Temple and Schur bounds for Ni₄ as a centred triangle

All 4 sites are Ni²⁺ (s = 1). H = Σ J Sᵢ·Sⱼ over 6 bonds (model values, cm⁻¹):
J = −8 on 2–3, 2–4, 3–4
J = 5 on 1–3
J = 4 on 1–2, 1–4
Bound E(S), the lowest energy of total spin S, and find the ground state's spin.

Bounds are rounded outwards (lower ones down, upper ones up), and the squared elements w and the terms of Schur's sum are rounded up. Errors and differences come from the printed numbers.

With S(…) summing spins, H is H₀ = −8 S₂·S₄ − 8 S(2,4)·S₃ + 4 S₁·S(2,3,4) plus V = S₁·S₃. If S(2,4) and S(2,3,4) have spins a and b, H₀ has Kambe's levels ε = −6 b(b+1) + 2 S(S+1) + 20. Also S₁·S₃ ≥ −1×(1 + 1) = −2.

By Weyl, a sector's nth level is at least its nth ε − 2; ρ is this bound for n = 2. Its first Kambe state has ⟨H⟩ = η ≥ E, where each bond of V adds J × projection factors × the dot product of the groups it joins. V's squared elements w to other states follow from 6j symbols, and only nonzero ones are listed. Temple gives E ≥ η − Σw/(ρ − η) if η < ρ. The Schur complement gives E ≥ L if L < ρ and Σ w/(ε − 2 − L) ≤ η − L.

S = 2, 6 multiplets: (a, b) = (2, 3) at ε = −40, (1, 2) at −4, (2, 2) at −4, (0, 1) at 20, …
  η = −40 + 1×(1/3)×(−4) = −124/3, between −41.333334 and −41.333333, and ρ = −6.
  To (2, 2) at −4: w < 0.62223
  Temple: E ≥ −41.333334 − 0.62223/35.333333 ≥ −41.35095.
  Schur: L = −41.35094 works, as 0.62223/35.35094 ≤ 0.017602 ≤ 0.017606.

S = 3, 3 multiplets: (a, b) = (2, 3) at ε = −28, (1, 2) at 8, (2, 2) at 8.
  η = −28 + 1×(1/3)×(−1) = −85/3, between −28.33334 and −28.33333, and ρ = 6.
  To (2, 2) at 8: w < 0.8889
  Temple: E ≥ −28.33334 − 0.8889/34.33333 ≥ −28.3593.
  Schur: L = −28.3593 works, as 0.8889/34.3593 ≤ 0.02588 ≤ 0.02596.

Diagonalization certifies −41.3500772 ≤ E(2) ≤ −41.3500771. Errors from that upper end, relative to η − E ≈ −41.333333 + 41.3500771 = 0.0167441, with Schur and Ritz keeping the lowest Kambe states exactly:
  Weyl: ≥ −42 (3882%)
  Temple: ≥ −41.35095 (5.2%)
  1 state: ≥ −41.35094 (5.2%), ≤ −41.333333 (100%)
  3 states: ≥ −41.3500775 (<0.01%), ≤ −41.3500672 (0.059%)

For other spins Weyl gives E(4) ≥ −14 from (2, 3), E(1) ≥ −14 from (1, 2), E(0) ≥ 6 from (0, 1). So S = 2 is lowest, by between −28.3593 + 41.3500771 = 12.9907771 and −28.33333 + 41.3500772 = 13.0167472 cm⁻¹.